Sums of squares for the chain with the chiral three-spin term XXZ in a field

Each site n ∈ ℤ has a spin ½, with Pauli matrices Xₙ, Yₙ, Zₙ, and

H = Σₙ [XₙXₙ₊₁Zₙ₊₂ − 1.5 Zₙ].

Bound the ground-state energy per site, e, by writing H as a constant plus squares.

Bounds are rounded outwards (lower ones down, upper ones up), but values after ≈ are rounded to the nearest. Gaps come from the printed numbers.

Term by term, e ≥ −2.5. Anticommuting terms do better, with a term shared among its translates where that helps: (0.5X₁X₂Z₃ + 0.5X₂X₃Z₄ − 1.5Z₂)² = 2.75, so e ≥ −√2.75 ≥ −1.659.

A square A†A has a nonnegative mean, and a Pauli string's lies in [−1, 1]. Write ≃ for equality once summed over translates.
A = 10 − 9Z₂ + 3X₁X₂Z₃ + 3X₂X₃Z₄ has A†A = 199 − 180Z₂ + 60X₁X₂Z₃ + 60X₂X₃Z₄ ≃ 199 − 180Z₁ + 120X₁X₂Z₃.
The summand of H is then ≃ (1/120) A†A − 199/120, so e ≥ −199/120 ≈ −1.6583. That does no better than the anticommuting sets.

Matrix-product states of bond dimension χ give e ≤ −1.6434 (χ = 2), −1.648589 (χ = 4) and −1.648604 (χ = 8 to 32). The best product state found has −1.521452, which puts the correlation energy at about 0.127152. Gaps to −1.648604 below are fractions of that.

A semidefinite program finds the best squares built from all strings, of limited length, in a window of sites, with leftover terms of H bounded by their size:

most factors | most sites spanned | window | strings | e ≥ | gap | time
1 | 1 | 4 | 13 | −2.5 | 670% | 0.01 s
1 | 1 | 12 | 37 | −2.5 | 670% | 0.02 s
2 | 2 | 4 | 40 | −1.65832 | 7.6% | 0.02 s
2 | 2 | 10 | 112 | −1.6517 | 2.4% | 0.1 s
2 | 3 | 6 | 100 | −1.6499 | 1.0% | 0.08 s
3 | 3 | 4 | 112 | −1.65832 | 7.6% | 0.05 s
3 | 3 | 6 | 208 | −1.648699 | 0.075% | 0.5 s
2 | 3 | 10 | 184 | −1.64951 | 0.71% | 0.4 s
3 | 3 | 8 | 304 | −1.648623 | 0.015% | 3 s
3 | 4 | 6 | 397 | −1.648627 | 0.018% | 3 s

So −1.648623 ≤ e ≤ −1.648604. The lower bound comes from the row (3, 3, 8), by a separate certificate that is not printed.

uncertified mean | best row's optimum | trial state
XₙXₙ₊₁Zₙ₊₂ | −0.269 | −0.269
Zₙ | 0.920 | 0.920